Raising a lower bound with batches of operators: 9 electrons in 7 orbitals of the radical C=C([NH])O

The radical C₂H₄NO (SMILES C=C([NH])O, with its heavy atoms numbered from the left). Bond lengths in Å: C2–N 1.30. We keep 9 electrons in 7 atom-centred combinations of ROHF/6-31G* orbitals of the doublet, and freeze the other 22. They are 1 = sp(C2→N), 2 = sp(N→C2), 3 = p(O), 4 = sp(N), 5 = p(C2), 6 = p(N), 7 = p(C1).

Let a_p and b_p remove an up and a down electron from orbital p, and E_pq = a_p†a_q + b_p†b_q. Then H = Σ h_pq E_pq + ½ Σ (pq|rs) (E_pq E_rs − δ_qr E_ps) is defined by these rounded integrals, with h_pq = h_qp and (pq|rs) = (qp|rs) = (rs|pq). Any others are set to zero. That can drop small repulsion integrals, apart from their mean field, which we add to h. With that and the rounding, this H is only a model of the active space. Energies are in millihartree.
h11 = −3797, h22 = −4379, h33 = −3047, h44 = −3885, h55 = −3400, h66 = −3825, h77 = −2225, h12 = −670, h14 = −39, h24 = −223, h35 = −98, h36 = −16, h37 = 7, h56 = −107, h57 = −85, h67 = −16
(11|11) = 843, (11|22) = 588, (11|33) = 331, (11|44) = 398, (11|55) = 647, (11|66) = 441, (11|77) = 303, (22|22) = 990, (22|33) = 255, (22|44) = 640, (22|55) = 431, (22|66) = 712, (22|77) = 232, (33|33) = 787, (33|44) = 228, (33|55) = 346, (33|66) = 226, (33|77) = 214, (44|44) = 733, (44|55) = 320, (44|66) = 613, (44|77) = 190, (55|55) = 653, (55|66) = 357, (55|77) = 322, (66|66) = 691, (66|77) = 208, (77|77) = 581
(12|12) = 18, (14|14) = 16, (15|15) = 80, (16|16) = 6, (17|17) = 2, (24|24) = 49, (25|25) = 3, (26|26) = 79, (35|35) = 4, (45|45) = 2, (46|46) = 71, (56|56) = 7, (57|57) = 5
(11|12) = 34, (11|14) = −56, (11|24) = 21, (11|35) = −12, (11|57) = −16, (11|67) = 2, (22|12) = 19, (22|14) = −4, (22|24) = 33, (22|35) = −8, (22|36) = 7, (22|56) = −3, (22|57) = −11, (22|67) = 9, (33|12) = −2, (33|14) = −4, (33|24) = 16, (33|35) = −4, (33|36) = 6, (33|37) = 3, (33|56) = −7, (33|57) = −4, (44|12) = −11, (44|14) = 35, (44|24) = 19, (44|35) = −3, (44|36) = 7, (44|56) = −13, (44|57) = −7, (44|67) = 8, (55|12) = 8, (55|14) = −40, (55|24) = 18, (55|35) = −5, (55|56) = −12, (55|57) = −7, (66|14) = 14, (66|24) = 18, (66|35) = −5, (66|36) = 6, (66|56) = −8, (66|57) = −7, (66|67) = 9, (77|14) = −21, (77|24) = 2, (77|35) = −3, (77|37) = 3, (77|56) = −6, (77|67) = 5
(12|14) = −6, (12|24) = 4, (12|56) = 7, (13|15) = −6, (13|26) = −2, (14|24) = −4, (14|35) = 2, (15|16) = 12, (15|17) = −8, (15|25) = 4, (15|26) = 24, (15|45) = −7, (15|46) = 11, (16|25) = 3, (16|26) = 7, (16|46) = 8, (17|26) = −3, (24|57) = −2, (25|26) = 6, (25|46) = 3, (26|45) = −3, (26|46) = 39, (34|46) = 2, (45|46) = −5

E₀ is the lowest energy of this finite-basis H for 9 electrons with total spin 1/2. ⟨H⟩ is linear in the moments γ_pq = ⟨E_pq⟩ and Γ(pq|rs) = ⟨E_pq E_rs⟩ − δ_qr γ_ps, the spin-free one- and two-electron reduced density matrices (RDMs). As H is real, we can take the state to be real, with γ_pq = γ_qp and Γ(pq|rs) = Γ(rs|pq) = Γ(qp|sr). Minimizing ⟨H⟩ over all values of the moments that meet a chosen set of necessary conditions is a semidefinite program, and gives a lower bound (the variational 2-RDM method, or bootstrap).

Our operators are the excitations E_pq, the triplet excitations M_pq = √6 b_p†a_q, the singlet pairs S_pq = b_q a_p + b_p a_q, the triplet pairs T_pq = √6 a_q a_p, the hole pairs S† and T†, and c_p = √2 a_p and c†. The square roots only clear fractions. Averaging a state over all directions of its spin leaves γ and Γ unchanged, so we always do so, for trial states too. Then γ and Γ determine the averages of our operators' products.

The N-representability conditions that we impose are:
- Sum rules, two for the number of electrons and one for the total spin: Σ γ_pp = 9, Σ_r Γ(pq|rr) = 8γ_pq and Σ Γ(pq|qp) = −24.
- Box bounds: 0 ≤ γ_pp ≤ 2, 0 ≤ Γ(pp|qq) ≤ 4, and any other γ is within ±1 and Γ within ±2.
- ⟨A†A⟩ ≥ 0 for each single operator A above.
- The square O†O has ⟨O†O⟩ ≥ 0 for every real combination O of the operators in a chosen basis, so that their moment matrix ⟨A†B⟩ is positive semidefinite. It has a block for each type of operator, and the constant 1 counts as type E. Complete blocks give the P (S, T), Q (S†, T†) and G (E, M) conditions.

This H is small enough to diagonalize, so we do that first. To make a trial state, we take the main kets of the exact lowest state, and optimize and round their amplitudes. This trial state, which we don't normalize, gives an upper bound. In its kets, pq creates the singlet pair a_p†b_q† + a_q†b_p†, pp creates a_p†b_p†, and a lone p creates a_p†.
ψ = 100|12 33 44 66 7⟩ + 96|11 33 44 66 7⟩ + 92|12 33 44 56 7⟩ + 91|22 33 44 56 7⟩ + 82|22 33 44 66 7⟩ + 67|22 33 44 55 7⟩ + 66|11 33 44 56 7⟩ + 51|12 33 44 55 7⟩ − 51|22 33 44 55 6⟩ − 47|12 33 44 55 6⟩ − 41|12 33 44 77 6⟩ − 41|22 33 44 77 6⟩ + 40|12 33 44 66 5⟩ − 39|22 33 44 57 6⟩ − 37|12 33 44 57 6⟩ + 36|11 33 44 66 5⟩ − 34|11 33 44 55 6⟩ + 34|22 33 44 66 5⟩ − 33|11 33 44 77 6⟩ + 31|11 33 44 55 7⟩ + 31|12 35 44 66 7⟩ − 28|11 33 44 57 6⟩ + 28|11 35 44 66 7⟩ − 28|22 36 44 55 7⟩ + 27|22 35 44 66 7⟩ − 26|12 36 44 55 7⟩ − 19|22 33 44 77 5⟩ − 18|11 36 44 55 7⟩ − 16|12 33 44 77 5⟩ − 13|12 35 44 77 6⟩ − 13|22 35 44 77 6⟩ − 11|12 44 55 66 3⟩ − 10|11 33 44 77 5⟩ + 10|12 37 44 55 6⟩ + 10|22 37 44 55 6⟩ − 10|22 44 55 66 3⟩ − 9|11 35 44 77 6⟩ − 9|11 44 55 66 3⟩ + 8|15 26 33 44 7⟩ + 7|11 37 44 55 6⟩ − 5|11 22 33 44 7⟩ + 5|11 44 55 66 7⟩ + 5|12 44 55 66 7⟩ − 5|22 33 55 66 7⟩ + 5|22 44 55 66 7⟩ − 4|14 22 33 66 7⟩ + 4|22 44 55 77 3⟩ − 3|11 22 33 56 7⟩ − 3|11 22 33 66 7⟩ − 3|11 24 33 55 7⟩ − 3|11 24 33 56 7⟩ − 3|12 33 55 66 7⟩ + 3|12 44 55 77 3⟩ + 3|14 22 33 55 7⟩ − 3|22 44 56 77 3⟩ − 2|12 44 56 77 3⟩ − |12 44 66 77 3⟩
Its energy is U ≈ −19497.116, and its correlation energy, counted from the determinant of its most occupied natural orbitals, is 59. The orbitals hold 0.90, 1.10, 1.91, 2.00, 0.91, 1.21 and 0.97 electrons. By the gap we mean U minus the lower bound, and by a gain or loss a rise or fall of the lower bound. We also solve with complete blocks beforehand, and use that bound and E₀ to judge our progress and decide when to stop.

We start from 67 operators, and add 30 by a quick search that, after each solve, takes the candidate with the highest estimated gain per operator. That gives this basis:
Complete blocks: c, c†
Block E: all but E13, E14, E16, E23, E24, E25, E27, E32, E34, E43, E45, E46, E47, E51, E52, E54, E61, E63, E64, E71, E72, E74 and E76
Block M: M11, M12, M14, M21, M22, M24, M33, M37, M41, M44, M46, M55, M56, M61, M62, M65, M66, M73, M77
Block S: S11, S12, S13, S15, S17, S22, S33, S37, S44, S55, S56, S66, S77
Block S†: all but S13†, S15†, S16†, S17†, S23†, S24†, S25†, S27†, S35†, S45†, S47† and S67†
Block T: T12, T37, T56
Block T†: T12†, T14†, T24†, T37†, T56†
The bound is then −19563.7.

For a large molecule, one solve for each operator is too slow, so here we add batches of up to 6. A candidate is an operator or small group that would give its block a negative eigenvalue at the minimizer, and its square is that of the lowest eigenvector. In each round we shortlist up to 80 candidates, by cheap estimates that use ψ. Choices are made before rounding, and ties or very near ties are broken arbitrarily. Gains, losses and computed bounds follow from the rounded gaps, so a very small gain or loss shows as zero. Moments, matrix entries, weights and other diagnostics are each rounded from unrounded values, so they can disagree in the last digits, or show as zero when small. Numbers are computed in floating point unless they are called proved. Proved bounds are rounded outwards, and the windows between them come from the printed numbers, as do percentages. By the minimizer we mean the optimal moments, taken near their analytic centre if they aren't unique.

If a square averages to −v at the minimizer, forcing it up to zero should raise the bound by about kv²/2, where k is its stiffness. A new operator often gains more than that, since it allows other squares too. One extra solve gives the stiffness of every square: 1/k = gᵀ(∇²Φ)⁻¹g, where g is the gradient of that average with respect to the independent moments, and Φ = −μ Σ log det is the interior-point solver's barrier, summed over the blocks and scalar inequalities, at the central path's point with μ = gap/200.

Candidates can overlap, if they push the minimizer the same way. With C_ij = g_iᵀ(∇²Φ)⁻¹g_j, the overlap of two is C_ij/√(C_ii C_jj), and a batch's joint estimate is the maximum of w·v − wᵀCw/2 over weights w ≥ 0. We fill batches in several ways: by violation per operator, by estimate per operator, by whatever adds most to the joint estimate per operator, and by estimate within each of the two most promising blocks, if that gives a full batch that is new. To offset the factors √6, we divide the violations in blocks M, T and T† by 3 before comparing them. We then solve again for each batch and keep the best. The gains of single candidates and pairs are shown only for comparison, and the pairs are mostly those with the lowest and highest overlaps.

The dual solution is a certificate: it writes ⟨H⟩ as the bound plus nonnegative terms, such as weighted squares. A term's slack is its value in ψ, so the slacks add up to the gap and show where the bound, or ψ, falls short. In a tight certificate, an operator's square can therefore have a large weight only if the operator nearly annihilates ψ. A certificate's split into squares isn't unique, so squares that we quote in different places can come from different splits.

Round 1. The gap is 66.6.
Slack in each block or other part of the certificate, leaving out any that rounds to zero: E 26, M 19, S 6, S† 11, T† 1, c 4.
The candidates in any of the batches:
add | lowest eigenvector of the enlarged matrix | eigenvalue −v | eigenvector's square in ψ | k | kv²/2 | gain
E13 | 0.7 E15 − 0.5 E31 + 0.3 E26 − 0.3 E13 + … | −0.059 | 0.070 | 490 | 0.9 | 1.0
E16 | 0.6 E31 + 0.5 E16 + 0.5 E26 − 0.3 E15 + … | −0.12 | 0.051 | 7.1 | 0.1 | 0.3
E51 | 0.6 E62 + 0.6 E51 − 0.4 E17 + 0.3 E15 + … | −0.20 | 0.11 | 110 | 2.2 | 2.8
E63 | 0.5 E63 + 0.4 E66 + 0.3 E22 − 0.3 E11 + … | −0.20 | 0.042 | 14 | 0.3 | 2.1
E71 | 0.6 E26 − 0.5 E71 + 0.5 E15 + 0.3 E62 + … | −0.19 | 0.22 | 85 | 1.5 | 1.4
E76 | 0.7 E76 + 0.4 E56 − 0.4 E75 − 0.2 E55 + … | −0.48 | 0.10 | 9.3 | 1.1 | 7.3
M15 | 0.7 M61 − 0.6 M62 + 0.4 M46 − 0.09 M15 | −0.015 | 0.020 | 2500 | 0.3 | 0.5
M42 | 0.7 M42 − 0.4 M41 − 0.3 M66 − 0.2 M55 + … | −0.27 | 0.14 | 32 | 1.2 | 3.3
M57 | 0.6 M57 + 0.4 M44 + 0.3 M65 − 0.3 M66 + … | −1.5 | 0.27 | 0.094 | 0.1 | 6.5
M75 | 0.6 M75 + 0.5 M44 + 0.3 M12 + 0.3 M65 + … | −1.1 | 0.42 | 0.061 | <0.1 | 0.9
S14 | 0.5 S56 + 0.4 S11 − 0.4 S12 − 0.2 S14 + … | −0.025 | 0.050 | 350 | 0.1 | 0.6
S16 | 0.8 S15 − 0.4 S16 − 0.4 S13 − 0.2 S17 | −0.14 | 0.064 | 1.4 | <0.1 | 0.0
S26 | 0.7 S15 − 0.5 S13 − 0.5 S26 − 0.1 S17 | −0.16 | 0.11 | 0.78 | <0.1 | 0.0
S36 | 0.6 S56 − 0.6 S66 − 0.3 S36 − 0.3 S12 + … | −0.073 | 0.066 | 68 | 0.2 | 0.3
S57 | 0.5 S57 − 0.5 S11 − 0.4 S77 + 0.4 S12 + … | −0.53 | 0.054 | 35 | 4.9 | 6.7
S67 | 0.7 S67 − 0.5 S55 − 0.3 S12 + 0.3 S77 + … | −0.49 | 0.16 | 0.45 | 0.1 | 1.8
S16† | 0.7 S26† + 0.6 S46† + 0.5 S16† + … | −0.11 | 0.006 | 190 | 1.1 | 5.5
S67† | 0.7 S67† − 0.4 S12† + 0.3 S56† − 0.3 S55† + … | −0.51 | 0.14 | 0.24 | <0.1 | 2.1
T13†, T15† | 0.9 T13† + 0.4 T15† | −0.17 | 0.022 | 200 | 2.9 | 2.0
Some pairs of them:
one | other | overlap | gain from both
E13 | E51 | −0.04 | 4.0
E16 | S36 | −0.13 | 0.8
E51 | E71 | 0.61 | 2.9
M57 | M75 | 0.90 | 10.3
The batches:
filled by | candidates | sum of estimates | joint estimate | gain
most violated | S57; S67†; M57; S67; E76; M75 | 6.2 | 5.8 | 17.5
highest estimates | S57; E51; E71; T13†, T15†; S16† | 12.6 | 9.0 | 15.8
best joint estimate | S57; T13†, T15†; M42; S16†; M15 | 10.4 | 11 | 19.4
block S only | S57; S36; S14; S67; S16; S26 | 5.3 | 5.0 | 12.9
block E only | E51; E71; E76; E13; E63; E16 | 6.1 | 4.9 | 15.5
We keep M15, M42, S57, S16†, T13† and T15†. The new certificate has M15 in the square of M61 − 0.84 M62 + 0.77 M46 − 0.1 M15, with weight 20, and its cross terms with M15 supply 12 of the coefficient 24 of Γ(15|16) in ⟨H⟩.

Round 2. The gap is 47.2.
The off-diagonal moments that lower the minimizer's energy most, relative to ψ, are γ57 = 0.49 (0.42 in ψ; coefficient −170 in ⟨H⟩, counting every term with this moment), Γ(15|51) = −0.51 (−0.41 in ψ; coefficient 80 in ⟨H⟩), Γ(26|62) = −0.76 (−0.67 in ψ; coefficient 79 in ⟨H⟩) and Γ(14|55) = 0.10 (0.02 in ψ; coefficient −80 in ⟨H⟩).
The candidates in any of the batches:
add | eigenvector | −v | in ψ | k | kv²/2 | gain
E13 | 0.7 E15 − 0.6 E31 − 0.4 E17 − 0.1 E13 + … | −0.014 | 0.10 | 710 | 0.1 | 0.3
E14 | 0.5 E55 + 0.5 E35 − 0.3 E66 − 0.2 E14 + … | −0.030 | 0.033 | 270 | 0.1 | 3.0
E24 | 0.6 E35 + 0.4 E66 − 0.4 E55 − 0.2 E24 + … | −0.032 | 0.037 | 640 | 0.3 | 2.9
E51 | 0.6 E62 + 0.6 E31 + 0.5 E51 − 0.3 E17 + … | −0.14 | 0.066 | 68 | 0.7 | 0.6
E71 | 0.7 E31 + 0.5 E26 − 0.4 E71 + 0.3 E15 + … | −0.046 | 0.14 | 76 | 0.1 | 0.1
E76 | 0.7 E76 − 0.3 E75 + 0.3 E22 + 0.2 E77 + … | −0.37 | 0.083 | 6.3 | 0.4 | 5.1
M25 | 0.5 M25 + 0.5 M46 + 0.5 M61 − 0.4 M62 + … | −0.066 | 0.025 | 110 | 0.2 | 0.5
M54 | 0.6 M61 − 0.5 M62 + 0.5 M46 + 0.08 M54 + … | −0.018 | 0.025 | 2300 | 0.4 | 0.7
M57 | 0.6 M57 + 0.5 M44 − 0.3 M55 + 0.3 M22 + … | −1.2 | 0.26 | 0.050 | <0.1 | 6.4
M64 | 0.7 M61 − 0.6 M62 + 0.5 M46 − 0.05 M64 + … | −0.0061 | 0.018 | 4900 | 0.1 | 0.3
M67 | 0.5 M65 − 0.5 M67 + 0.4 M21 + 0.3 M44 + … | −0.59 | 0.17 | 0.15 | <0.1 | 3.4
M75 | 0.6 M75 + 0.5 M44 + 0.3 M22 + 0.3 M12 + … | −1.0 | 0.43 | 0.036 | <0.1 | 0.4
S14 | 0.7 S77 − 0.5 S57 + 0.4 S11 − 0.2 S14 + … | −0.023 | 0.036 | 800 | 0.2 | 0.8
S67 | 0.6 S67 + 0.5 S77 − 0.4 S57 − 0.3 S12 + … | −0.34 | 0.081 | 0.27 | <0.1 | 4.0
S45† | 0.7 S34† − 0.7 S45† + 0.09 S26† + … | −0.32 | 0.001 | 0.12 | <0.1 | 0.2
S67† | 0.7 S67† + 0.4 S56† + 0.3 S55† − 0.3 S12† + … | −0.44 | 0.039 | 0.23 | <0.1 | 3.2
T36† | 0.7 T36† + 0.7 T12† + 0.2 T56† + 0.06 T14† + … | −0.29 | 0.001 | 3.7 | 0.2 | 0.4
Some pairs of them:
one | other | overlap | gain from both
E24 | E76 | −0.40 | 8.0
E71 | M67 | −0.02 | 3.7
M54 | M64 | 0.79 | 0.7
M57 | M75 | 0.99 | 7.8
The batches:
filled by | candidates | sum of estimates | joint estimate | gain
most violated | S67†; M57; E76; S67; M75; S45† | 0.4 | 0.5 | 10.3
highest estimates | E51; E76; M54; E24; M25; S14 | 2.2 | 2.7 | 9.4
best joint estimate | E51; E76; E24; M54; T36†; S14 | 2.2 | 2.7 | 10.9
block E only | E51; E76; E24; E14; E71; E13 | 1.7 | 2.0 | 12.6
block M only | M54; M25; M64; M57; M67; M75 | 0.7 | 0.7 | 8.9
We keep E13, E14, E24, E51, E71 and E76. The operator E14 + 1.1 E24 puts an electron into the bonding combination of sp(C2→N) and sp(N→C2), φ1 + 1.1φ2 (where φ_p is orbital p), which already holds 1.99 electrons. So its square averages to only 0.033 in ψ, against 1.1 for E14 alone. The new certificate has E14 in the square of E11 + 0.48 E22 − 0.29 E24 − 0.28 E14 + 0.13 E55 − 1.67 + …, with weight 286, and its cross terms with E14 supply −22 of the coefficient −80 of Γ(14|55) in ⟨H⟩.

Round 3. The gap is 34.6.
Off the diagonal, the energy is lowered most by γ57 = 0.50 (0.42 in ψ; coefficient −170 in ⟨H⟩), Γ(15|51) = −0.51 (−0.41 in ψ; coefficient 80 in ⟨H⟩), Γ(26|62) = −0.77 (−0.67 in ψ; coefficient 79 in ⟨H⟩) and Γ(26|46) = −0.05 (0.00 in ψ; coefficient 78 in ⟨H⟩).
The candidates in any of the batches:
add | eigenvector | −v | in ψ | k | kv²/2 | gain
E16 | 0.6 E15 − 0.5 E16 − 0.4 E31 − 0.4 E17 + … | −0.11 | 0.049 | 0.49 | <0.1 | 0.2
E25, E27 | 0.6 E27 − 0.6 E25 − 0.4 E15 + 0.4 E17 + … | −0.44 | 0.022 | 0.10 | <0.1 | 0.0
E45, E47 | 0.7 E45 − 0.7 E47 − 0.03 E51 − 0.03 E17 + … | −0.51 | 0.002 | 0.087 | <0.1 | 0.1
E63 | 0.5 E63 + 0.4 E22 − 0.4 E21 − 0.4 E11 + … | −0.24 | 0.042 | 71 | 2.0 | 3.5
M25 | 0.6 M46 + 0.5 M25 + 0.5 M61 − 0.4 M62 + … | −0.022 | 0.020 | 330 | 0.1 | 0.2
M35 | 0.7 M35 + 0.5 M44 + 0.3 M12 + 0.3 M22 + … | −0.85 | 0.020 | 0.024 | <0.1 | 0.9
M54 | 0.6 M46 + 0.6 M61 − 0.5 M62 + 0.05 M54 + … | −0.0092 | 0.017 | 2600 | 0.1 | 0.3
M57 | 0.6 M57 + 0.5 M44 + 0.3 M12 + 0.3 M22 + … | −1.0 | 0.24 | 0.030 | <0.1 | 2.9
M75 | 0.6 M75 + 0.5 M44 + 0.3 M12 + 0.3 M22 + … | −1.0 | 0.25 | 0.027 | <0.1 | 0.0
S45† | 0.7 S34† − 0.7 S45† + 0.04 S46† + … | −0.33 | 0.001 | 0.087 | <0.1 | 0.2
T15, T16, T25, T26 | 0.6 T15 − 0.6 T25 − 0.4 T16 + 0.4 T26 | −0.045 | 0.0091 | 610 | 0.6 | 0.8
T36, T67 | 0.8 T56 + 0.5 T67 − 0.2 T36 − 0.2 T12 + … | −0.045 | 0.049 | 3.0 | <0.1 | 0.2
Some pairs of them:
one | other | overlap | gain from both
E45, E47 | M57 | 0.75 | 3.3
E63 | T15, T16, T25, T26 | −0.06 | 4.3
M35 | M75 | 0.00 | 1.0
M57 | M75 | 0.98 | 3.9
The batches:
filled by | candidates | sum of estimates | joint estimate | gain
most violated | M57; M75; S45†; M35; E45, E47 | 0.0 | <0.1 | 6.2
highest estimates | E63; T15, T16, T25, T26; M54 | 2.7 | 2.9 | 4.6
best joint estimate | E63; T15, T16, T25, T26; M25 | 2.7 | 2.9 | 4.4
block E only | E63; E45, E47; E25, E27; E16 | 2.0 | 2.0 | 4.5
block T only | T15, T16, T25, T26; T36, T67 | 0.6 | 0.6 | 0.9
We keep E45, E47, M35, M57, M75 and S45†. Since E45 puts an electron into the nearly full sp(N), it nearly annihilates ψ, and its square averages to only 0.0009 there. The new certificate has E45 in the square of E45 − 0.62 E15 + 0.56 E47 − 0.47 E26 + …, with weight 5.2, and its cross terms with E45 supply −4.9 of the coefficient −6 of Γ(26|54) in ⟨H⟩.

Round 4. The gap is 28.37.
Slack by part: single operators 0.1, E 9.3, M 12.3, S 1.9, S† 4.3, T† 0.5.
Terms with most slack, taking at most one from each block: the square of M22 − 0.64 M21 − 0.6 M55 + 0.4 M11 + … with weight 56 has 5; the square of E55 + 0.61 E33 + 0.56 E11 − 2.94 + … with weight 278 has 3.8.
The candidates in any of the batches:
add | eigenvector | −v | in ψ | k | kv²/2 | gain
E61 | 0.6 E61 − 0.6 E62 + 0.4 E31 − 0.2 E45 + … | −0.12 | 0.018 | 0.23 | <0.01 | 3.66
E63 | 0.5 E63 + 0.4 E22 + 0.4 E66 − 0.4 E21 + … | −0.10 | 0.025 | 120 | 0.60 | 1.39
M23 | 0.7 M61 − 0.5 M62 + 0.5 M46 − 0.09 M23 + … | −0.020 | 0.036 | 180 | 0.04 | 0.05
M25 | 0.5 M25 + 0.5 M46 + 0.5 M61 − 0.4 M62 + … | −0.025 | 0.022 | 570 | 0.18 | 0.35
M36 | 0.7 M36 − 0.4 M11 − 0.4 M21 − 0.3 M22 + … | −0.47 | 0.021 | 0.021 | <0.01 | 0.87
M45 | 0.7 M46 − 0.6 M45 + 0.3 M61 − 0.3 M62 + … | −0.0075 | 0.011 | 64 | <0.01 | 0.01
M52 | 0.6 M62 − 0.5 M46 − 0.5 M61 + 0.2 M52 + … | −0.047 | 0.031 | 270 | 0.30 | 1.01
M53 | 0.5 M33 − 0.4 M12 − 0.4 M55 + 0.3 M53 + … | −0.076 | 0.040 | 110 | 0.32 | 1.65
M54 | 0.6 M61 + 0.6 M46 − 0.5 M62 + 0.05 M54 + … | −0.0086 | 0.018 | 4100 | 0.15 | 0.30
M64 | 0.6 M61 + 0.6 M46 − 0.5 M62 − 0.03 M64 + … | −0.0020 | 0.016 | 7300 | 0.01 | 0.08
S14 | 0.8 S77 − 0.5 S57 + 0.2 S11 − 0.1 S14 + … | −0.0087 | 0.017 | 2400 | 0.09 | 0.32
S16, S26 | 0.7 S26 − 0.7 S16 + 0.2 S15 + 0.05 S13 + … | −0.068 | 0.024 | 3.6 | 0.01 | 3.93
S25 | 0.9 S15 − 0.5 S25 − 0.2 S17 − 0.09 S13 | −0.021 | 0.020 | 1700 | 0.37 | 0.21
S27 | 0.7 S17 − 0.7 S27 − 0.1 S15 + … | −0.062 | 0.013 | 300 | 0.58 | 0.58
S36 | 0.5 S12 + 0.4 S66 − 0.4 S11 + 0.3 S36 + … | −0.052 | 0.028 | 27 | 0.04 | 0.27
S13† | 0.7 S13† + 0.7 S26† + 0.2 S16† + 0.09 S46† + … | −0.19 | 0.020 | 0.072 | <0.01 | 0.04
S15† | 0.7 S26† + 0.6 S16† − 0.3 S46† + 0.3 S15† + … | −0.019 | 0.024 | 1700 | 0.31 | 0.42
S23† | 0.6 S23† + 0.6 S26† + 0.4 S16† − 0.08 S34† + … | −0.11 | 0.037 | 0.10 | <0.01 | 0.01
S35† | 0.7 S35† + 0.4 S66† − 0.4 S11† + 0.3 S22† + … | −0.16 | 0.012 | 0.088 | <0.01 | 1.13
Some pairs of them:
one | other | overlap | gain from both
E63 | S13† | 0.01 | 1.45
M23 | S36 | 0.94 | 0.41
M45 | M52 | −0.69 | 1.29
M54 | M64 | 0.86 | 0.34
The batches:
filled by | candidates | sum of estimates | joint estimate | gain
most violated | S13†; M36; S35†; E61; S23†; E63 | 0.60 | 0.54 | 6.91
highest estimates | S27; E63; S25; M53; M52; S15† | 2.48 | 2.7 | 4.89
best joint estimate | S27; S25; E63; M52; M45; S15† | 2.16 | 2.9 | 4.33
block S only | S27; S25; S14; S36; S16, S26 | 1.09 | 2.1 | 4.77
block M only | M53; M52; M25; M54; M23; M64 | 1.00 | 0.82 | 2.99
We keep E61, E63, M36, S13†, S23† and S35†. The operator E63 + 0.8 E53 puts an electron into the bonding combination of p(N) and p(C2), φ6 + 0.8φ5, which already holds 1.85 electrons. So its square averages to only 0.25 in ψ, against 0.82 for E63 alone.

Round 5. The gap is 21.46.
Off the diagonal, the energy is lowered most by γ57 = 0.47 (0.42 in ψ; coefficient −170 in ⟨H⟩), Γ(15|51) = −0.48 (−0.41 in ψ; coefficient 80 in ⟨H⟩), Γ(26|62) = −0.71 (−0.67 in ψ; coefficient 79 in ⟨H⟩) and Γ(15|15) = −0.05 (0.00 in ψ; coefficient 80 in ⟨H⟩).
The candidates in any of the batches:
add | eigenvector | −v | in ψ | k | kv²/2 | gain
E16 | 0.5 E45 + 0.5 E16 + 0.5 E26 + 0.4 E31 + … | −0.047 | 0.016 | 2.4 | <0.01 | 0.81
E27 | 0.6 E27 + 0.5 E17 − 0.4 E62 − 0.3 E51 + … | −0.039 | 0.012 | 0.16 | <0.01 | 0.02
E46 | 0.7 E46 − 0.6 E45 + 0.2 E62 + 0.2 E26 + … | −0.061 | 0.0068 | 1.3 | <0.01 | 2.38
M25 | 0.6 M46 + 0.5 M25 + 0.5 M61 − 0.4 M62 + … | −0.016 | 0.018 | 650 | 0.08 | 0.13
M34 | 0.6 M61 + 0.5 M46 − 0.5 M62 − 0.1 M34 + … | −0.0061 | 0.017 | 5000 | 0.09 | 0.23
M51, M52 | 0.5 M61 − 0.5 M52 + 0.4 M51 − 0.4 M62 + … | −0.081 | 0.017 | 170 | 0.56 | 0.85
M53 | 0.5 M41 − 0.5 M33 − 0.4 M42 − 0.3 M53 + … | −0.058 | 0.016 | 100 | 0.17 | 0.31
M54 | 0.6 M61 + 0.6 M46 − 0.5 M62 + 0.04 M54 + … | −0.0062 | 0.018 | 5300 | 0.10 | 0.23
S35 | 0.6 S55 + 0.5 S11 − 0.3 S12 − 0.3 S35 + … | −0.037 | 0.018 | 430 | 0.29 | 0.88
S24† | 0.7 S24† + 0.6 S66† + 0.2 S56† + 0.2 S22† + … | −0.072 | 0.0062 | 1.9 | <0.01 | 1.48
S47† | 0.7 S47† + 0.5 S45† + 0.3 S46† + 0.3 S13† + … | −0.039 | 0.0009 | 0.22 | <0.01 | 0.51
S67† | 0.7 S67† − 0.4 S12† − 0.3 S11† − 0.3 S77† + … | −0.11 | 0.011 | 0.072 | <0.01 | 1.29
T17† | T13† + 0.3 T15† + 0.04 T17† | −0.0019 | 0.0031 | 2700 | <0.01 | 0.01
T23† | 0.9 T13† + 0.5 T23† + 0.2 T15† | −0.0083 | 0.0014 | 1200 | 0.04 | 0.08
T27† | T13† + 0.3 T15† − 0.03 T27† | −0.0015 | 0.0029 | 2600 | <0.01 | 0.00
T34† | 0.7 T34† + 0.7 T13† + 0.2 T15† | −0.0091 | 0.0021 | 660 | 0.03 | 0.04
T45†, T46† | 0.8 T46† + 0.6 T45† − 0.05 T15† + 0.03 T13† | −0.10 | 0.004 | 270 | 1.4 | 1.86
Some pairs of them:
one | other | overlap | gain from both
E16 | T34† | 0.02 | 0.83
M25 | M51, M52 | −0.20 | 1.16
M34 | M54 | 0.96 | 0.23
T17† | T27† | 0.99 | 0.01
The batches:
filled by | candidates | sum of estimates | joint estimate | gain
most violated | S67†; S24†; E46; E16; E27; S47† | 0.00 | 0.01 | 4.66
highest estimates | T45†, T46†; S35; M51, M52; M53 | 2.42 | 2.2 | 3.24
best joint estimate | T45†, T46†; S35; M51, M52; M54 | 2.35 | 2.2 | 3.19
block T† only | T45†, T46†; T23†; T34†; T17†; T27† | 1.47 | 1.5 | 2.30
block M only | M51, M52; M53; M54; M34; M25 | 1.00 | 0.92 | 1.61
We keep E16, E27, E46, S24†, S47† and S67†. The operator E16 + 1.1 E26 puts an electron into the bonding combination of sp(C2→N) and sp(N→C2), φ1 + 1.1φ2, which already holds 1.99 electrons. So its square averages to only 0.025 in ψ, against 0.67 for E16 alone. The new certificate has E16 in the square of E62 − E61 + 0.63 E45 + 0.26 E16 + 0.25 E26 + …, with weight 29, and its cross terms with E16 supply 3.6 of the coefficient 14 of Γ(16|62) in ⟨H⟩.

Round 6. The gap is 16.80.
Slack by part: E 6.6, M 5.2, S 0.9, S† 3.9, T† 0.2.
Terms with most slack: the square of M22 + 0.58 M11 − 0.39 M21 − 0.37 M55 + … with weight 91 has 2.8; the square of E55 + 0.6 E11 + 0.59 E77 − 3.04 + … with weight 236 has 2.2.
The candidates in any of the batches:
add | eigenvector | −v | in ψ | k | kv²/2 | gain
E25 | 0.7 E15 + 0.5 E25 − 0.3 E16 − 0.2 E26 + … | −0.032 | 0.010 | 10 | 0.01 | 0.90
E32 | 0.7 E32 + 0.4 E51 − 0.3 E31 + 0.3 E15 + … | −0.023 | 0.011 | 0.39 | <0.01 | 0.30
E64 | 0.6 E45 − 0.5 E62 + 0.4 E61 − 0.09 E64 + … | −0.0063 | 0.010 | 7900 | 0.16 | 0.45
E72 | 0.6 E71 − 0.6 E72 + 0.4 E61 − 0.3 E62 + … | −0.067 | 0.013 | 2.1 | <0.01 | 0.72
M51, M52 | 0.5 M61 − 0.5 M52 + 0.5 M51 − 0.4 M62 + … | −0.041 | 0.015 | 210 | 0.18 | 0.18
M53 | 0.5 M33 + 0.5 M21 − 0.4 M22 + 0.3 M53 + … | −0.025 | 0.015 | 380 | 0.12 | 0.23
M63 | 0.6 M65 + 0.4 M21 − 0.3 M22 − 0.2 M63 + … | −0.023 | 0.032 | 490 | 0.13 | 0.42
M67 | 0.5 M11 − 0.5 M12 − 0.4 M67 − 0.3 M57 + … | −0.056 | 0.035 | 31 | 0.05 | 0.20
M76 | 0.5 M21 + 0.4 M12 + 0.4 M76 − 0.3 M75 + … | −0.054 | 0.042 | 69 | 0.10 | 0.31
S16 | 0.8 S15 − 0.4 S16 − 0.3 S17 − 0.2 S13 | −0.0047 | 0.027 | 2300 | 0.03 | 0.02
S25 | 0.8 S15 − 0.5 S25 − 0.09 S17 − 0.07 S13 | −0.0025 | 0.012 | 1800 | 0.01 | 0.01
S27 | 0.7 S17 − 0.7 S27 − 0.1 S15 + … | −0.029 | 0.010 | 470 | 0.20 | 0.27
S35 | 0.6 S55 + 0.5 S11 − 0.3 S35 − 0.3 S57 + … | −0.033 | 0.018 | 920 | 0.50 | 0.60
S36 | 0.5 S11 + 0.5 S55 − 0.4 S57 − 0.2 S36 + … | −0.011 | 0.024 | 1700 | 0.10 | 0.19
S67 | 0.6 S12 − 0.5 S67 − 0.4 S22 − 0.3 S11 + … | −0.021 | 0.012 | 320 | 0.07 | 0.21
S15† | 0.8 S23† − 0.3 S15† − 0.3 S26† − 0.2 S13† + … | −0.013 | 0.0041 | 2200 | 0.19 | 0.33
S25† | 0.8 S23† − 0.3 S13† + 0.3 S25† − 0.2 S47† + … | −0.012 | 0.0014 | 2800 | 0.20 | 0.36
Some pairs of them:
one | other | overlap | gain from both
E25 | E32 | 0.95 | 1.56
E64 | M63 | −0.01 | 0.95
M53 | S25 | −0.36 | 0.27
S15† | S25† | 0.82 | 0.95
The batches:
filled by | candidates | sum of estimates | joint estimate | gain
most violated | E72; S35; E25; S27; E32; S67 | 0.78 | 0.69 | 2.44
highest estimates | S35; S27; S25†; S15†; E64; M63 | 1.38 | 1.0 | 2.27
best joint estimate | S35; S25†; E64; S27; S25; M67 | 1.12 | 1.2 | 2.09
block S only | S35; S27; S36; S67; S16; S25 | 0.91 | 0.78 | 1.41
block M only | M63; M53; M76; M51, M52; M67 | 0.58 | 0.47 | 2.51
We keep M51, M52, M53, M63, M67 and M76. The operator M53 + 1.2 M63 puts an electron into the bonding combination of p(C2) and p(N), φ5 + 1.2φ6, which already holds 1.85 electrons. So its square averages to only 1.1 in ψ, against 3.1 for M53 alone.

Round 7. The gap is 14.29.
Off the diagonal, the energy is lowered most by γ57 = 0.452 (0.421 in ψ; coefficient −170 in ⟨H⟩), Γ(15|51) = −0.47 (−0.41 in ψ; coefficient 80 in ⟨H⟩) and Γ(15|15) = −0.04 (0.00 in ψ; coefficient 80 in ⟨H⟩).
The candidates in any of the batches:
add | eigenvector | −v | in ψ | k | kv²/2 | gain
E23 | 0.6 E45 + 0.4 E27 + 0.3 E17 + 0.3 E23 + … | −0.0036 | 0.0095 | 20 | <0.01 | 0.06
E25 | 0.6 E15 + 0.6 E25 − 0.3 E16 − 0.3 E26 + … | −0.018 | 0.0071 | 3.1 | <0.01 | 0.82
E32 | 0.7 E32 + 0.4 E51 + 0.4 E15 + 0.2 E61 + … | −0.0090 | 0.0092 | 0.20 | <0.01 | 0.05
E34 | 0.5 E45 − 0.5 E46 − 0.4 E62 − 0.2 E34 + … | −0.0050 | 0.0075 | 19 | <0.01 | 0.31
E52 | 0.6 E51 − 0.4 E52 − 0.4 E47 + 0.3 E61 + … | −0.020 | 0.0066 | 0.58 | <0.01 | 0.56
E54 | 0.5 E45 − 0.5 E46 − 0.5 E62 + 0.06 E54 + … | −0.0042 | 0.0071 | 160 | <0.01 | 0.34
E64 | 0.6 E45 − 0.5 E62 + 0.3 E61 − 0.09 E64 + … | −0.0065 | 0.0092 | 6800 | 0.14 | 0.45
E72 | 0.5 E72 − 0.5 E71 − 0.5 E45 + 0.2 E62 + … | −0.021 | 0.0073 | 0.23 | <0.01 | 0.32
E74 | 0.5 E26 + 0.4 E15 − 0.3 E62 + 0.017 E74 + … | −0.00030 | 0.0058 | 15000 | <0.01 | 0.02
M16 | 0.6 M61 − 0.5 M52 + 0.5 M51 − 0.05 M16 + … | −0.0022 | 0.015 | 7500 | 0.02 | 0.06
M25 | 0.5 M51 − 0.5 M25 − 0.5 M52 − 0.4 M15 + … | −0.0077 | 0.014 | 1500 | 0.04 | 0.08
S14 | 0.7 S11 − 0.6 S12 + 0.3 S55 − 0.04 S14 + … | −0.0011 | 0.016 | 17000 | 0.01 | 0.06
S24 | 0.7 S12 − 0.6 S11 − 0.2 S55 + 0.03 S24 + … | −0.00072 | 0.010 | 39000 | 0.01 | 0.04
S25 | 0.8 S15 − 0.5 S25 − 0.09 S17 − 0.05 S13 | −0.0067 | 0.0089 | 3000 | 0.07 | 0.08
S35 | 0.6 S55 + 0.6 S11 − 0.3 S35 − 0.3 S57 + … | −0.023 | 0.018 | 1200 | 0.32 | 0.42
S36 | 0.5 S11 + 0.5 S55 − 0.4 S57 − 0.1 S36 + … | −0.0053 | 0.022 | 3000 | 0.04 | 0.10
S67 | 0.5 S77 − 0.5 S12 − 0.4 S57 + 0.3 S67 + … | −0.0085 | 0.0094 | 990 | 0.04 | 0.15
S15†, S25† | 0.6 S15† + 0.5 S25† − 0.5 S47† + 0.2 S46† + … | −0.017 | 0.0068 | 1200 | 0.17 | 0.49
Some pairs of them:
one | other | overlap | gain from both
E23 | S36 | −0.01 | 0.17
E25 | E32 | 0.82 | 1.07
E52 | E72 | 0.99 | 0.85
E54 | E72 | −1.00 | 0.65
The batches:
filled by | candidates | sum of estimates | joint estimate | gain
most violated | S35; E72; E52; E25; E32; S67 | 0.36 | 0.32 | 2.72
highest estimates | S35; E64; S15†, S25†; S25; M25 | 0.74 | 0.77 | 1.49
best joint estimate | S35; E64; S15†, S25†; S25; M16 | 0.72 | 0.81 | 1.47
block S only | S35; S25; S36; S67; S14; S24 | 0.49 | 0.39 | 1.07
block E only | E64; E54; E74; E25; E34; E23 | 0.14 | 0.22 | 1.56
We keep E25, E32, E52, E72, S35 and S67. The operator E52 − 1.1 E51 takes an electron from the antibonding combination of sp(N→C2) and sp(C2→N), φ2 − 1.1φ1, which holds only 0.016 electrons. So its square averages to only 0.025 in ψ, against 0.60 for E52 alone. The new certificate has E52 in the square of E51 − 0.63 E52 + 0.49 E61 + 0.33 E31 + …, with weight 59.

Round 8. The gap is 11.57.
Terms with most slack: the square of E55 + 0.91 E11 + 0.71 E77 − 3.34 + … with weight 191 has 1.6; the square of M22 + 0.51 M11 − 0.43 M21 − 0.32 M65 + … with weight 88 has 0.9.
The candidates in any of the batches:
add | eigenvector | −v | in ψ | k | kv²/2 | gain
E23 | 0.5 E25 + 0.5 E15 − 0.4 E26 − 0.3 E23 + … | −0.0027 | 0.0040 | 17000 | 0.06 | 0.17
E34 | 0.5 E45 − 0.4 E62 − 0.4 E46 − 0.2 E34 + … | −0.0063 | 0.0082 | 11000 | 0.22 | 0.37
E43 | 0.5 E45 − 0.4 E43 − 0.4 E25 − 0.3 E46 + … | −0.0014 | 0.0037 | 7800 | 0.01 | 0.07
E54 | 0.5 E45 − 0.4 E62 − 0.4 E46 + 0.07 E54 + … | −0.0053 | 0.0084 | 13000 | 0.18 | 0.35
E64 | 0.5 E45 − 0.4 E62 + 0.4 E61 − 0.1 E64 + … | −0.010 | 0.011 | 5600 | 0.28 | 0.56
E74 | 0.5 E26 − 0.5 E25 + 0.4 E16 + 0.06 E74 + … | −0.0031 | 0.0060 | 7300 | 0.04 | 0.10
S24 | 0.7 S12 − 0.5 S11 − 0.3 S22 + 0.03 S24 + … | −0.00070 | 0.0056 | 54000 | 0.01 | 0.05
S15†, S25† | 0.5 S25† + 0.5 S15† − 0.5 S47† + 0.4 S26† + … | −0.0093 | 0.0036 | 2300 | 0.10 | 0.29
T16†, T26†, T46† | 0.9 T46† + 0.3 T16† + 0.2 T26† + … | −0.0064 | 0.0029 | 5500 | 0.11 | 0.15
T36† | 0.6 T36† + 0.6 T12† − 0.5 T24† + 0.2 T56† + … | −0.0019 | 0.0022 | 1200 | <0.01 | 0.01
T57† | 0.6 T37† + 0.4 T14† + 0.4 T24† + 0.2 T57† + … | −0.0034 | 0.0030 | 1400 | 0.01 | 0.02
T67† | 0.9 T12† + 0.4 T14† + 0.2 T56† − 0.07 T67† + … | −0.00054 | 0.0032 | 14000 | <0.01 | 0.01
Some pairs of them:
one | other | overlap | gain from both
E23 | E54 | 0.00 | 0.51
E34 | E54 | 0.88 | 0.49
E54 | E64 | 0.61 | 0.65
E64 | T67† | −0.29 | 0.57
The batches:
filled by | candidates | sum of estimates | joint estimate | gain
most violated | E64; E34; E54; S15†, S25†; E74 | 0.82 | 0.41 | 1.03
highest estimates | E64; E34; E54; E23; S15†, S25† | 0.84 | 0.47 | 1.09
best joint estimate | E64; E23; S15†, S25†; T67†; S24 | 0.45 | 0.50 | 1.05
block E only | E64; E34; E54; E23; E74; E43 | 0.79 | 0.37 | 0.97
block T† only | T16†, T26†, T46†; T57†; T36†; T67† | 0.12 | 0.12 | 0.20
We keep E23, E34, E54, E64, S15† and S25†. To see why E34 and E54 go together, note that E34|12 35 44 66 7⟩ = −E54|12 33 44 66 7⟩. These kets have amplitudes 31 and 100 in ψ, so they cancel in E34 + 0.31 E54. Its square averages to 0.0023 in ψ, against 0.092 for E34 alone.

With 48 operators added, the bound is −19507.60 and the gap is 10.48. We stop here, because little is left to gain in this way.

To judge what completing one block would gain, we can add up kv²/2 over the negative eigenvectors that it would have at the last minimizer:
block | lowest eigenvalue | Σ kv²/2 | gain
E | −0.0018 | 0.02 | 0.14
M | −0.0084 | 0.04 | 0.12
S | −0.0054 | 0.04 | 0.12
S† | −0.0079 | 0.03 | 0.07
T | −0.000069 | <0.01 | 0.00
T† | −0.0079 | 0.12 | 0.35
Completing every block, which gives all of P, Q and G, would leave a gap of 9.82. Adding the T1 and T2 conditions as well, ⟨O†O + OO†⟩ ≥ 0 for every cubic O, would leave 3.14.

Call an orbital full if it holds over 1.5 electrons in ψ, empty if under 0.5, and otherwise half-full. This is what the bound loses when a whole class of operators is taken out of the basis, leaving aside the constant and any linear operators:
block | takes electrons from | puts them into | operators | loss
E | half-full | half-full | 25 | 558
E | full | half-full | 9 | 6.17
E | half-full | full | 10 | 8.30
E | full | full | 3 | 5.37
M | half-full | half-full | 18 | 9.53
M | full | half-full | 5 | 0.95
M | full | full | 2 | 0.19
M | half-full | full | 6 | 0.92
S | half-full, half-full | – | 11 | 1.55
S | full, half-full | – | 3 | 0.25
S | full, full | – | 2 | 0.26
S† | – | half-full, half-full | 13 | 11.70
S† | – | full, half-full | 10 | 2.74
S† | – | full, full | 3 | 6.47
T | half-full, half-full | – | 2 | 0.00
T | full, half-full | – | 1 | 0.00
T† | – | half-full, half-full | 3 | 0.00
T† | – | full, half-full | 4 | 0.00

The sum-of-squares certificate for the conditions that we chose, rounded to rational numbers and verified in exact arithmetic, proves E₀ ≥ −19507.60. These are some of its main squares:
weight | operator | slack
358 | E11 + 0.49 E21 + 0.43 E55 − 1.79 + … | 0.9
307 | E22 − 0.47 E21 + 0.41 E12 − 0.3 E77 + … | 0.4
108 | M22 + 0.52 M11 − 0.35 M21 + 0.22 M12 + … | 0.9
101 | E51 + 0.41 E62 − 0.39 E52 + 0.21 E32 + … | 0.7
56 | S12 − 0.65 S11 − 0.51 S22 − 0.1 S66 + … | 0.4
42 | M11 + 0.58 M21 − 0.56 M12 + 0.28 M41 + … | 0.3

With the trial state, we have proved −19507.60 ≤ E₀ ≤ −19497.11, a window of 10.49, or 18% of ψ's correlation energy. Our earlier diagonalization gave E₀ ≈ −19499.28, so the lower bound is off by 8.32 and the upper by 2.17.